Two-mode Dicke model of 5 + 5 qubits with a diamagnetic term and a direct dipole coupling

Qubits with Pauli matrices X, Y, Z form groups of N = 5 and 5, and Σₛ sums over group s. They couple to two untruncated modes through q = a + a†, q′ = b + b† and yₛ = ΣₛXᵢ/√Nₛ. In units of a's quantum,
H = a†a + 2.25b†b + 0.5Σ₁Zᵢ + Σ₂Zᵢ + 0.25q² + 0.5qy₁ + 0.4qy₂ − 0.6q′y₁ + 0.4q′y₂ + 0.5y₁y₂.
Enclose the ground energy E over all spin sectors, and ⟨q²⟩.

Bounds are rounded outwards (lower ones down, upper ones up), and product states' energies are rounded up. Gaps come from the printed numbers.

With |A|² = A†A, a†a = |a − a†|²/4 + q²/4 − 1/2, so the commuting coordinates x = (q, q′, y₁, y₂) have the potential xᵀKx/4, with K = [2, 0, 1, 0.8; 0, 2.25, −1.2, 0.8; 1, −1.2, 0, 1; 0.8, 0.8, 1, 0]. The qubits' splittings are Δ = 1, 2. If each group were an oscillator (Holstein–Primakoff), the squared frequencies would be the eigenvalues of diag(1, 2.25, 1, 2)(K + diag(0, 0, 1, 2)), so z⁴ − 12.0625z³ + 39.0375z² − 14.4075z − 25.3008 = 0 and z ≈ −0.598, 1.35, 4.86, 6.45. A negative root means that ⟨X⟩ = 0 is unstable at large N, so there is no estimate. A product state with ⟨X⟩ = 0.823, −0.497, and each mode in its best Gaussian state, gives E ≤ −7.753. Ritz's method on 17856 permutation-symmetric states about ⟨X⟩ = 0 gives E ≤ −7.973, a gain of C ≈ 0.220.

From below, subtract |A|²/4 for one operator A on each mode and each qubit, as if the ground state were a Gaussian in x.
For a: A = (a − a†) + 1.35q + 0.47y₁ + 0.23y₂. Its commutator leaves (1.35 − 1)/2 = 0.175.
For b: A = 1.5(b − b†) + 1.43q′ − 0.82y₁ + 0.35y₂. Its commutator leaves (2.145 − 2.25)/2 = −0.0525.
For a qubit of group 1: A = −icY + 1.34(X − y₁/√5) + (0.27q − 0.31q′ + 0.65y₁ + 0.33y₂)/√5. Its own X has the weight 1.34 + (0.65 − 1.34)/5 = 1.202, so c = 1/1.202 ≈ 0.83195 makes the commutator supply 0.5Z. In the sum over the group, Σ(X − y/√N)² = N − y² and its cross terms cancel, so the group costs 5(c² + 1.34²)/4 ≤ 3.11.
For a qubit of group 2: A = −icY + 1.53(X − y₂/√5) + (0.27q + 0.27q′ + 0.67y₁ + 1.42y₂)/√5. Its own X has the weight 1.53 + (1.42 − 1.53)/5 = 1.508, so c = 2/1.508 ≈ 1.3263, and the cost is 5(c² + 1.53²)/4 ≤ 5.125.
Let W's rows be the linear forms in x that end each A. What is left of K is
K + diag(0, 0, 1.34², 1.53²) − WᵀW = [0.0317, 0.0108, 0.0091, 0.017; 0.0108, 0.0361, −0.0068, 0.0184; 0.0091, −0.0068, 0.0309, 0.013; 0.017, 0.0184, 0.013, 0.0402].
That is positive semidefinite, with the nonzero pivots 0.032, 0.032, 0.025, 0.021, so E ≥ 0.175 − 0.0525 − 3.11 − 5.125 = −8.1125.

With more digits, and with parts of W left out:
restriction | lower bound | gap/C | time
no x in the modes' A (adiabatic) | −9.615 | 7.5 | 20 ms
W diagonal | −9.972 | 9.1 | 20 ms
no q or q′ in the qubits' A | −8.188 | 0.98 | 20 ms
no y in the modes' A | −8.740 | 3.5 | 20 ms
no restriction | −8.073 | 0.45 | 20 ms

Re-optimized squares give H + 0.05q² ≥ −8.027 and H − 0.05q² ≥ −8.124. Subtracting E ≤ −7.973 and dividing shows −1.08 ≤ ⟨q²⟩ ≤ 3.02 in the ground state, where a's vacuum has 1. The lower end is trivial.

With one thing changed, and C taken afresh in each row:
change | product state's ⟨X⟩ | its energy | oscillator estimate | E | gap/C
mode–qubit couplings × 0.25 | 0, 0 | −7.2928 | −7.4198 | [−7.4109, −7.4087] | 0.019
× 0.5 | 0, 0 | −7.2928 | −7.5204 | [−7.4885, −7.4825] | 0.032
× 0.75 | 0.574, −0.328 | −7.350 | unstable | [−7.666, −7.638] | 0.097
× 1.5 | 0.954, −0.701 | −9.633 | unstable | [−9.915, −9.741] | 1.6
× 2 | 0.983, −0.842 | −12.889 | unstable | [−13.146, −12.967] | 2.3
each N × 4 | 0.823, −0.497 | −31.634 | unstable | [−31.944, −31.767] | 1.3
each N × 20 | 0.823, −0.497 | −159.003 | unstable | [−159.307, −159.130] | 1.4